What an optimal T2′ certificate looks like

Example 1: BeS⁻ at 2.45 Å (doublet), in cc-pVDZ

BeS⁻, with its nuclei 2.45 Å apart along z. We keep 9 electrons in 26 localized ROHF/cc-pVDZ orbitals of the doublet, and freeze 12 core electrons. Filled in Hartree–Fock: 1 = σ(Be–S), 2 = s(S), 3 = px(S), 4 = py(S). Half filled: 5 = sp(Be). Empty: 6 = px(Be), 7 = py(Be), 8 = σ*(Be–S). Outer (empty, and beyond the valence shells): 9–17 = s, px, py, pz, dxy, dyz, dz², dxz, dx²−y² on Be; 18–26 = s, px, py, pz, dxy, dyz, dz², dxz, dx²−y² on S.

H is the Hamiltonian in these orbitals, defined by its integrals rounded to doubles, and E₀ is its lowest doublet energy, in this finite basis and not the continuum. Energies are in millihartree, measured from the Hartree–Fock energy, rounded to −412.12720 hartree. Hartree–Fock means the solution that our iterations reach, which need not be the lowest. Bounds are proved, rounding errors included, and other numbers are only computed. The bounds are rounded outwards, and the windows between them come from the printed numbers. A solve can stop short of its optimum, usually by under 0.1 millihartree, so two solves of the same program can differ slightly.

A lower bound L comes from a semidefinite program that writes H − L as a sum of squares, plus terms that vanish at this electron number and spin. The P, Q and G conditions supply the squares O†O in which O is a sum of terms a_p a_q (P), of terms a†_p a†_q (Q), or of terms a†_p a_q and a constant (G). The T2′ condition supplies (C + u)†(C + u) + (C + v)(C + v)†, whose three-body parts cancel. Here C is a sum of cubic terms a†_p a_q a_r, and u and v are sums of single annihilators. We take the state with S_z = S, and use the terms of T2′ that change S_z by ½. The dual program minimizes the energy over one- and two-electron density matrices that give the vanishing terms a zero mean and no allowed square a negative one. No real state need have these relaxed density matrices. A square's mean is a quadratic form in its coefficients, so each condition says that this form's matrix has no negative eigenvalue. To write it, we normal-order the terms with respect to Hartree–Fock, and count distinct products of spin-orbital operators as orthonormal.

An upper bound comes from a trial state, for which we try two or more choices of orbitals and starting point, suggested by a rough solve with T2′, and keep the most promising. Apart from the bound, we compute the state's second-order perturbation correction, from a random sample of its terms if there are too many to sum. After the rough solve, each solve starts near the trial state's density matrices or from an earlier solution, so a relaxed value that hardly affects the lower bound can stay too close to the trial state's.

A selected-CI trial state of about 1 million determinants in natural orbitals gives E₀ ≤ −197.1, and second-order perturbation theory would lower its energy by 0.50. P, Q and G give E₀ ≥ −256.6, so the window between the bounds is 59.5 wide. Adding T2′ gives E₀ ≥ −200.9, a window of 3.8.

Where the energy is. The pair energy of two occupied orbitals is the mean of the terms of H that move an electron from each into the empty orbitals.
pair (a selection) | in the trial state | relaxed, with P, Q and G | relaxed, with T2′ too
1,1: σ(Be–S), σ(Be–S) | −14.2 | −20.8 | −14.4
1,3: σ(Be–S), px(S) | −16.2 | −18.2 | −16.3
1,5: σ(Be–S), sp(Be) | −8.0 | −11.8 | −8.4
2,2: s(S), s(S) | −10.7 | −20.3 | −11.0
2,4: s(S), py(S) | −14.0 | −17.3 | −14.1
3,4: px(S), py(S) | −22.0 | −22.6 | −22.0
4,4: py(S), py(S) | −14.0 | −16.8 | −14.0

Where the slack is. The certificate isn't unique, since a conserved quantity such as N̂ times an annihilator can be moved between C and u and v. We move all of those out of C, which makes its coefficients traceless. A block's weight is the sum of its squared coefficients, its rank counts its orthogonal squares that weigh over 1 millihartree, and its slack is the mean of its squares in the trial state. The slacks add up to the window, apart from rounding. With T2′, the ranks can depend on how many squares our solver starts with, and need not be what the optimum requires. With P, Q and G alone:
block | rank | weight | slack
same-spin P | 394 | 29000 | 6.34
opposite-spin P | 447 | 36000 | 14.60
same-spin Q | 1 | 16 | 0.03
opposite-spin Q | 11 | 530 | 3.13
spin-conserving G | 144 | 21000 | 28.66
spin-flip G | 112 | 4800 | 6.73
With T2′:
block | rank | weight | slack
same-spin P | 144 | 4800 | 0.02
opposite-spin P | 176 | 11000 | 0.12
same-spin Q | 0 | under 1 | 0.00
opposite-spin Q | 3 | 150 | 0.12
spin-conserving G | 20 | 2100 | 0.56
spin-flip G | 16 | 160 | 0.01
T2′ | 58 | 27000 | 2.88

Dressed annihilators. The Hartree–Fock state is annihilated by a_s if s is empty and by a†_s if s is filled. So call a_s the leading term of s, in u if s is empty and in v if it is filled. Let Z be the Gram matrix of the T2′ squares' coefficients, and let W be its block on the leading terms. Column s of Z W⁻¹ defines a square τ_s with the coefficient 1 on the leading term of s and 0 on the other leading terms. Here W is nearly singular, so in forming the τ_s we don't count the leading terms of 6↑, 7↑, 3↓, 4↓ and 5↓. With no repulsion, W could be f − μ on the empty orbitals and μ − f on the filled ones, for the Fock matrix f and a Fermi level μ. The table compares them, for the valence orbitals and one outer orbital of each type. It then gives, in thousandths, the trial state's mean of the leading term's square alone (n_s or 1 − n_s, for one spin), its mean of τ_s, and the mean of τ_s at the relaxed density matrices of P, Q and G, where a negative value is a violation. We start the solver with each W_ss near |f_ss − μ|. We stop it once the bound has settled, so a W_ss that hardly affects the bound can still be well off its optimal value.
orbital (a selection) | f_ss | W_ss | leading term alone | τ_s | τ_s, relaxed
1↑ σ(Be–S) | −233 | 167 | 39.8 | 0.94 | −19.0
1↓ σ(Be–S) | −191 | 104 | 87.2 | 2.70 | −43.3
2↑ s(S) | −519 | 401 | 16.9 | 0.47 | −15.4
2↓ s(S) | −502 | 329 | 29.2 | 0.79 | −22.4
3↑ px(S) | −84 | 56 | 51.6 | 2.91 | −21.5
3↓ px(S) | −80 | 0 | 42.3 | – | –
4↑ py(S) | −84 | 56 | 51.6 | 2.91 | −21.5
4↓ py(S) | −80 | 0 | 42.3 | – | –
5↑ sp(Be) | −129 | 67 | 51.2 | 1.57 | −9.3
5↓ sp(Be) | 215 | 8 | 54.0 | – | –
6↑ px(Be) | 278 | 29 | 46.0 | – | –
6↓ px(Be) | 315 | 80 | 30.3 | 1.41 | −12.9
7↑ py(Be) | 278 | 29 | 46.0 | – | –
7↓ py(Be) | 315 | 80 | 30.3 | 1.41 | −12.9
8↑ σ*(Be–S) | 426 | 130 | 48.1 | 1.21 | −11.7
8↓ σ*(Be–S) | 461 | 171 | 27.2 | 0.52 | −6.1
9↑ outer s(Be) | 471 | 212 | 4.0 | 0.09 | 0.0
10↑ outer px(Be) | 469 | 214 | 1.8 | 0.06 | −0.3
13↑ outer dxy(Be) | 818 | 494 | 0.7 | 0.02 | −0.2
18↑ outer s(S) | 1174 | 787 | 3.4 | 0.05 | −1.1
19↑ outer px(S) | 1009 | 643 | 5.5 | 0.08 | −0.5
22↑ outer dxy(S) | 1142 | 771 | 6.7 | 0.12 | −4.0

Off the diagonal, for spin up:
orbitals (a selection) | f_st | W_st
1,2 (occupied) | −154 | 117
1,5 (occupied) | −37 | 19
2,5 (occupied) | 21 | −14
15,24 (empty) | −165 | −141
16,25 (empty) | 142 | 114
18,21 (empty) | −124 | −119
18,24 (empty) | 117 | 97

Double excitations. If the state has the amplitude t on the excitation i↑ j↓ → a↑ b↓, then to first order τ_a needs the term −t a†_b↓ a_j↓ a_i↑ and τ_i the term t a†_j↓ a_b↓ a_a↑, in order to vanish on it. First-order perturbation theory with the diagonal of f gives t = −(ai|bj)/Δ, where Δ = f_aa + f_bb − f_ii − f_jj. The trial state's counterpart is ⟨a†_a↑ a†_b↓ a_j↓ a_i↑⟩.
i,j → a,b (a selection) | (ai|bj) | Δ | first-order t | trial state | coefficient in τ_a | in τ_i
1,1 → 6,6: σ(Be–S), σ(Be–S) → px(Be), px(Be) | 27 | 1017 | −0.027 | −0.043 | – | −0.035
1,1 → 8,5: σ(Be–S), σ(Be–S) → σ*(Be–S), sp(Be) | 31 | 1065 | −0.029 | −0.032 | 0.031 | −0.056
1,1 → 8,8: σ(Be–S), σ(Be–S) → σ*(Be–S), σ*(Be–S) | 80 | 1311 | −0.061 | −0.072 | 0.089 | −0.084
1,3 → 8,6: σ(Be–S), px(S) → σ*(Be–S), px(Be) | 35 | 1054 | −0.033 | −0.038 | 0.048 | −0.045
3,1 → 6,8: px(S), σ(Be–S) → px(Be), σ*(Be–S) | 35 | 1014 | −0.035 | −0.053 | – | −0.053
3,2 → 6,5: px(S), s(S) → px(Be), sp(Be) | −12 | 1079 | 0.011 | 0.025 | – | 0.029
3,3 → 6,6: px(S), px(S) → px(Be), px(Be) | 28 | 757 | −0.037 | −0.052 | – | −0.058
3,3 → 19,19: px(S), px(S) → outer px(S), outer px(S) | 66 | 2184 | −0.030 | −0.031 | 0.035 | −0.009
4,1 → 7,5: py(S), σ(Be–S) → py(Be), sp(Be) | 22 | 768 | −0.029 | −0.059 | – | −0.068
4,2 → 23,8: py(S), s(S) → outer dyz(S), σ*(Be–S) | 41 | 2207 | −0.019 | −0.023 | 0.024 | −0.025
4,3 → 7,6: py(S), px(S) → py(Be), px(Be) | 22 | 757 | −0.029 | −0.039 | – | −0.047
4,4 → 22,22: py(S), py(S) → outer dxy(S), outer dxy(S) | 71 | 2449 | −0.029 | −0.030 | 0.033 | −0.016
4,4 → 23,23: py(S), py(S) → outer dyz(S), outer dyz(S) | 70 | 2496 | −0.028 | −0.030 | 0.033 | −0.021
5,1 → 7,7: sp(Be), σ(Be–S) → py(Be), py(Be) | 24 | 913 | −0.026 | −0.068 | – | −0.052
5,1 → 8,5: sp(Be), σ(Be–S) → σ*(Be–S), sp(Be) | −31 | 961 | 0.032 | 0.083 | −0.089 | 0.049
5,2 → 8,5: sp(Be), s(S) → σ*(Be–S), sp(Be) | 11 | 1272 | −0.009 | −0.032 | 0.030 | −0.013
5,3 → 8,6: sp(Be), px(S) → σ*(Be–S), px(Be) | −19 | 950 | 0.020 | 0.026 | −0.034 | 0.021
5,4 → 7,5: sp(Be), py(S) → py(Be), sp(Be) | 5 | 702 | −0.007 | −0.037 | – | −0.011

Other terms. These are the largest coefficients of a†_p↓ a_q↓ a_r↑ in some of the τ_s for spin up. Before each we give the integral (sr|pq), to which its product with a†_s contributes.

τ_2, led by s(S):
p,q,r | (sr|pq) | coefficient
18,21,2: outer s(S), outer pz(S), s(S) | 50 | −0.08
18,20,4: outer s(S), outer py(S), py(S) | 63 | −0.07
18,19,3: outer s(S), outer px(S), px(S) | 63 | −0.07
8,24,2: σ*(Be–S), outer dz²(S), s(S) | 47 | −0.07
21,21,2: outer pz(S), outer pz(S), s(S) | 406 | −0.07
18,3,19: outer s(S), px(S), outer px(S) | 17 | −0.06
18,4,20: outer s(S), py(S), outer py(S) | 17 | −0.06
20,18,4: outer py(S), outer s(S), py(S) | 63 | −0.06

τ_5, led by sp(Be):
p,q,r | (sr|pq) | coefficient
9,5,12: outer s(Be), sp(Be), outer pz(Be) | −30 | 0.30
9,5,9: outer s(Be), sp(Be), outer s(Be) | 29 | −0.28
9,12,5: outer s(Be), outer pz(Be), sp(Be) | −48 | 0.26
12,12,5: outer pz(Be), outer pz(Be), sp(Be) | 263 | −0.24
13,6,7: outer dxy(Be), px(Be), py(Be) | 34 | −0.24
13,7,6: outer dxy(Be), py(Be), px(Be) | 34 | −0.24
9,9,5: outer s(Be), outer s(Be), sp(Be) | 255 | −0.24
17,7,7: outer dx²−y²(Be), py(Be), py(Be) | −34 | 0.24

τ_23, led by outer dyz(S):
p,q,r | (sr|pq) | coefficient
2,4,1: s(S), py(S), σ(Be–S) | −44 | −0.04
21,18,4: outer pz(S), outer s(S), py(S) | 43 | 0.04
23,4,4: outer dyz(S), py(S), py(S) | 70 | 0.03
2,2,4: s(S), s(S), py(S) | 34 | 0.03
2,1,4: s(S), σ(Be–S), py(S) | −39 | −0.03
4,2,1: py(S), s(S), σ(Be–S) | −44 | −0.03
23,23,23: outer dyz(S), outer dyz(S), outer dyz(S) | 532 | 0.03
2,4,5: s(S), py(S), sp(Be) | 26 | 0.03

τ_24, led by outer dz²(S):
p,q,r | (sr|pq) | coefficient
2,3,3: s(S), px(S), px(S) | −37 | −0.03
2,4,4: s(S), py(S), py(S) | −37 | −0.03
1,1,1: σ(Be–S), σ(Be–S), σ(Be–S) | 53 | 0.03
24,24,24: outer dz²(S), outer dz²(S), outer dz²(S) | 535 | 0.03
5,1,24: sp(Be), σ(Be–S), outer dz²(S) | −91 | −0.03
21,18,1: outer pz(S), outer s(S), σ(Be–S) | −29 | −0.03
24,8,1: outer dz²(S), σ*(Be–S), σ(Be–S) | −39 | −0.03
3,2,3: px(S), s(S), px(S) | −37 | −0.03

How the squares rebuild H. The term a†_s↑ a†_p↓ a_q↓ a_r↑ has the coefficient (sr|pq) in H. The T2′ squares supply it through products of a cubic term with a single operator from u or v, which can carry any of the four indices, and through products of two cubic terms. Up to rounding, the parts in each row add up to the integral.
integral (a selection) | value | single s | single r | single p | single q | two cubic terms | P | Q and G
(1,8|1,8) | 80 | 13 | 14 | 7 | 16 | 14 | 7 | 9
(1,23|2,4) | −44 | −2 | −23 | −10 | 0 | −3 | 0 | −6
(2,4|2,4) | 83 | 22 | 2 | 17 | 0 | 1 | 1 | 39
(2,4|18,20) | 63 | 29 | 7 | 3 | 9 | 9 | 0 | 5
(2,4|26,4) | −66 | −3 | −4 | −40 | 0 | −5 | 0 | −14
(4,26|4,26) | 71 | 1 | 25 | 0 | 27 | −1 | 8 | 11
(4,26|18,20) | −50 | −4 | −31 | −1 | 0 | −4 | 0 | −10
(5,15|5,15) | 44 | 0 | 7 | 0 | 13 | 0 | 23 | 1
(7,13|7,13) | 53 | 0 | 2 | 0 | 7 | 1 | 43 | 0
(18,20|18,20) | 57 | −2 | 6 | 0 | 7 | 13 | 28 | 5

Example 2: BeS⁺ at 3.20 Å (quartet), in cc-pVDZ

The definitions and methods carry over from above, with every symbol now referring to this example.

BeS⁺, with its nuclei 3.20 Å apart along z. We keep 7 electrons in 26 localized ROHF/cc-pVDZ orbitals of the quartet, and freeze 12 core electrons. Filled in Hartree–Fock: 1 = σ(Be–S), 2 = s(S). Half filled: 3 = s(Be), 4 = px(S), 5 = py(S). Empty: 6 = px(Be), 7 = py(Be), 8 = pz(Be). Outer (empty, and beyond the valence shells): 9–17 = s, px, py, pz, dxy, dyz, dz², dxz, dx²−y² on Be; 18–26 = s, px, py, pz, dxy, dyz, dz², dxz, dx²−y² on S.

H is the Hamiltonian in these orbitals, defined by its integrals rounded to doubles, and E₀ is its lowest quartet energy, in this finite basis and not the continuum. Energies are in millihartree, measured from the Hartree–Fock energy, rounded to −411.79397 hartree.

A selected-CI trial state of about 400,000 determinants in localized orbitals gives E₀ ≤ −121.0, and second-order perturbation theory would lower its energy by less than 0.01. P, Q and G give E₀ ≥ −147.0, so the window between the bounds is 26.0 wide. Adding T2′ gives E₀ ≥ −121.8, a window of 0.8.

Where the energy is.
pair (a selection) | in the trial state | relaxed, with P, Q and G | relaxed, with T2′ too
1,1: σ(Be–S), σ(Be–S) | −12.7 | −13.0 | −12.8
1,2: σ(Be–S), s(S) | −6.7 | −6.5 | −6.7
1,3: σ(Be–S), s(Be) | −4.9 | −5.0 | −4.9
1,5: σ(Be–S), py(S) | −9.4 | −9.8 | −9.5
2,2: s(S), s(S) | −9.2 | −15.2 | −9.3
2,5: s(S), py(S) | −5.1 | −6.0 | −5.1
3,3: s(Be), s(Be) | −2.7 | −2.9 | −2.7
4,5: px(S), py(S) | −5.5 | −8.4 | −5.6
5,5: py(S), py(S) | −0.1 | −1.5 | −0.1

Where the slack is. With P, Q and G alone:
block | rank | weight | slack
same-spin P | 462 | 50000 | 4.32
opposite-spin P | 501 | 58000 | 5.31
same-spin Q | 0 | under 1 | 0.00
opposite-spin Q | 3 | 280 | 1.09
spin-conserving G | 120 | 21000 | 11.39
spin-flip G | 136 | 11000 | 3.79
With T2′:
block | rank | weight | slack
same-spin P | 246 | 15000 | 0.01
opposite-spin P | 251 | 22000 | 0.02
same-spin Q | 0 | under 1 | 0.00
opposite-spin Q | 0 | under 1 | 0.00
spin-conserving G | 27 | 1100 | 0.12
spin-flip G | 52 | 1000 | 0.00
T2′ | 82 | 26000 | 0.57

Dressed annihilators. Here W is nearly singular, so in forming the τ_s we don't count the leading terms of 6↑, 7↑, 8↑, 1↓, 4↓ and 5↓.
orbital (a selection) | f_ss | W_ss | leading term alone | τ_s | τ_s, relaxed
1↑ σ(Be–S) | −699 | 235 | 28.2 | 0.16 | −12.3
1↓ σ(Be–S) | −612 | 40 | 87.4 | – | –
2↑ s(S) | −1134 | 636 | 10.5 | 0.08 | −7.2
2↓ s(S) | −926 | 322 | 37.9 | 0.18 | −20.2
3↑ s(Be) | −606 | 66 | 22.3 | 0.34 | 4.5
3↓ s(Be) | −232 | 22 | 50.6 | 1.17 | 2.3
4↑ px(S) | −677 | 194 | 19.4 | 0.18 | −8.2
4↓ px(S) | −158 | 2 | 12.2 | – | –
5↑ py(S) | −677 | 194 | 19.4 | 0.18 | −8.2
5↓ py(S) | −158 | 2 | 12.2 | – | –
6↑ px(Be) | −190 | 2 | 6.4 | – | –
6↓ px(Be) | −117 | 76 | 5.2 | 0.02 | 0.0
7↑ py(Be) | −190 | 2 | 6.4 | – | –
7↓ py(Be) | −117 | 78 | 5.2 | 0.02 | 0.0
8↑ pz(Be) | −170 | 9 | 16.8 | – | –
8↓ pz(Be) | −97 | 98 | 17.2 | 0.10 | −2.5
9↑ outer s(Be) | 82 | 241 | 3.2 | 0.02 | 0.2
10↑ outer px(Be) | 86 | 234 | 0.2 | 0.00 | 0.0
13↑ outer dxy(Be) | 363 | 481 | 0.0 | 0.00 | 0.0
18↑ outer s(S) | 533 | 569 | 2.8 | 0.02 | −0.5
19↑ outer px(S) | 462 | 533 | 4.5 | 0.02 | −0.1
22↑ outer dxy(S) | 529 | 575 | 10.1 | 0.04 | −1.6

Off the diagonal, for spin up:
orbitals (a selection) | f_st | W_st
1,2 (occupied) | −166 | 142
1,3 (occupied) | −24 | −6
2,3 (occupied) | 18 | −14
15,18 (empty) | −108 | −96
15,24 (empty) | −102 | −80
15,21 (empty) | 90 | 79
18,21 (empty) | −77 | −72

Double excitations.
i,j → a,b (a selection) | (ai|bj) | Δ | first-order t | trial state | coefficient in τ_a | in τ_i
1,1 → 8,3: σ(Be–S), σ(Be–S) → pz(Be), s(Be) | 27 | 909 | −0.030 | −0.050 | – | −0.034
1,1 → 8,8: σ(Be–S), σ(Be–S) → pz(Be), pz(Be) | 34 | 1044 | −0.033 | −0.054 | – | −0.039
1,1 → 21,3: σ(Be–S), σ(Be–S) → outer pz(S), s(Be) | −21 | 1653 | 0.013 | 0.028 | −0.019 | 0.020
1,1 → 24,24: σ(Be–S), σ(Be–S) → outer dz²(S), outer dz²(S) | 85 | 2576 | −0.033 | −0.034 | 0.048 | −0.042
1,2 → 24,3: σ(Be–S), s(S) → outer dz²(S), s(Be) | −19 | 1986 | 0.010 | 0.023 | −0.014 | 0.014
1,2 → 25,4: σ(Be–S), s(S) → outer dxz(S), px(S) | −65 | 2035 | 0.032 | 0.042 | −0.046 | 0.038
2,2 → 23,23: s(S), s(S) → outer dyz(S), outer dyz(S) | 56 | 3296 | −0.017 | −0.022 | 0.026 | −0.018
2,2 → 24,24: s(S), s(S) → outer dz²(S), outer dz²(S) | 58 | 3325 | −0.017 | −0.023 | 0.025 | −0.023
2,2 → 25,4: s(S), s(S) → outer dxz(S), px(S) | 32 | 2470 | −0.013 | −0.020 | 0.022 | −0.021
2,2 → 26,26: s(S), s(S) → outer dx²−y²(S), outer dx²−y²(S) | 51 | 3284 | −0.016 | −0.021 | 0.023 | −0.014
3,1 → 7,7: s(Be), σ(Be–S) → py(Be), py(Be) | 18 | 911 | −0.020 | −0.062 | – | −0.011
3,1 → 8,3: s(Be), σ(Be–S) → pz(Be), s(Be) | −7 | 816 | 0.009 | 0.053 | – | −0.004
3,1 → 8,8: s(Be), σ(Be–S) → pz(Be), pz(Be) | 9 | 951 | −0.009 | −0.032 | – | −0.008
3,1 → 9,3: s(Be), σ(Be–S) → outer s(Be), s(Be) | −14 | 1068 | 0.013 | 0.038 | −0.031 | 0.013
4,1 → 8,4: px(S), σ(Be–S) → pz(Be), px(S) | −8 | 961 | 0.008 | 0.027 | – | 0.029
4,1 → 19,3: px(S), σ(Be–S) → outer px(S), s(Be) | 21 | 1519 | −0.014 | −0.025 | 0.021 | −0.018
4,2 → 19,18: px(S), s(S) → outer px(S), outer s(S) | 53 | 2651 | −0.020 | −0.022 | 0.026 | −0.022
4,2 → 22,5: px(S), s(S) → outer dxy(S), py(S) | 78 | 1974 | −0.040 | −0.052 | 0.058 | −0.051
4,2 → 24,4: px(S), s(S) → outer dz²(S), px(S) | −45 | 2038 | 0.022 | 0.027 | −0.030 | 0.031
5,1 → 22,25: py(S), σ(Be–S) → outer dxy(S), outer dxz(S) | −51 | 2486 | 0.021 | 0.020 | −0.029 | 0.025

Other terms.

τ_1, led by σ(Be–S):
p,q,r | (sr|pq) | coefficient
4,25,2: px(S), outer dxz(S), s(S) | −61 | 0.18
5,23,2: py(S), outer dyz(S), s(S) | −61 | 0.18
6,3,6: px(Be), s(Be), px(Be) | 18 | −0.11
7,3,7: py(Be), s(Be), py(Be) | 18 | −0.11
21,24,24: outer pz(S), outer dz²(S), outer dz²(S) | 29 | −0.10
8,8,8: pz(Be), pz(Be), pz(Be) | 37 | −0.10
23,23,8: outer dyz(S), outer dyz(S), pz(Be) | −63 | 0.10
25,25,8: outer dxz(S), outer dxz(S), pz(Be) | −63 | 0.10

τ_2, led by s(S):
p,q,r | (sr|pq) | coefficient
2,5,5: s(S), py(S), py(S) | 100 | −0.10
2,4,4: s(S), px(S), px(S) | 100 | −0.10
18,4,19: outer s(S), px(S), outer px(S) | 20 | −0.09
18,5,20: outer s(S), py(S), outer py(S) | 20 | −0.09
4,25,2: px(S), outer dxz(S), s(S) | 43 | −0.09
5,23,2: py(S), outer dyz(S), s(S) | 43 | −0.09
5,26,5: py(S), outer dx²−y²(S), py(S) | −78 | 0.07
4,22,5: px(S), outer dxy(S), py(S) | 78 | −0.07

τ_25, led by outer dxz(S):
p,q,r | (sr|pq) | coefficient
25,25,25: outer dxz(S), outer dxz(S), outer dxz(S) | 532 | 0.07
2,1,4: s(S), σ(Be–S), px(S) | −61 | −0.06
2,25,2: s(S), outer dxz(S), s(S) | 56 | 0.06
25,4,4: outer dxz(S), px(S), px(S) | 83 | 0.06
21,18,4: outer pz(S), outer s(S), px(S) | 53 | 0.06
18,25,18: outer s(S), outer dxz(S), outer s(S) | 11 | 0.05
4,25,4: px(S), outer dxz(S), px(S) | 83 | 0.05
5,23,4: py(S), outer dyz(S), px(S) | 58 | 0.05

How the squares rebuild H.
integral (a selection) | value | single s | single r | single p | single q | two cubic terms | P | Q and G
(1,2|1,2) | 62 | 1 | 34 | 0 | 25 | 2 | 1 | 1
(1,23|1,23) | 68 | 6 | 23 | 1 | 24 | 5 | 3 | 6
(1,23|2,5) | −65 | −6 | −27 | −15 | 0 | −8 | −1 | −8
(1,24|1,24) | 85 | 9 | 29 | 1 | 31 | 8 | 4 | 4
(2,5|2,5) | 100 | 62 | 2 | 20 | 1 | 8 | 1 | 6
(2,5|18,20) | 69 | 42 | 5 | 2 | 2 | 9 | 1 | 8
(2,5|26,5) | −78 | −12 | −41 | −7 | 0 | −13 | 0 | −5
(3,6|3,6) | 72 | 6 | 0 | 0 | 11 | 16 | 39 | 0
(5,22|5,22) | 83 | 6 | 28 | 0 | 27 | 6 | 11 | 5
(8,15|8,15) | 67 | −1 | 27 | 0 | 18 | 0 | 23 | 0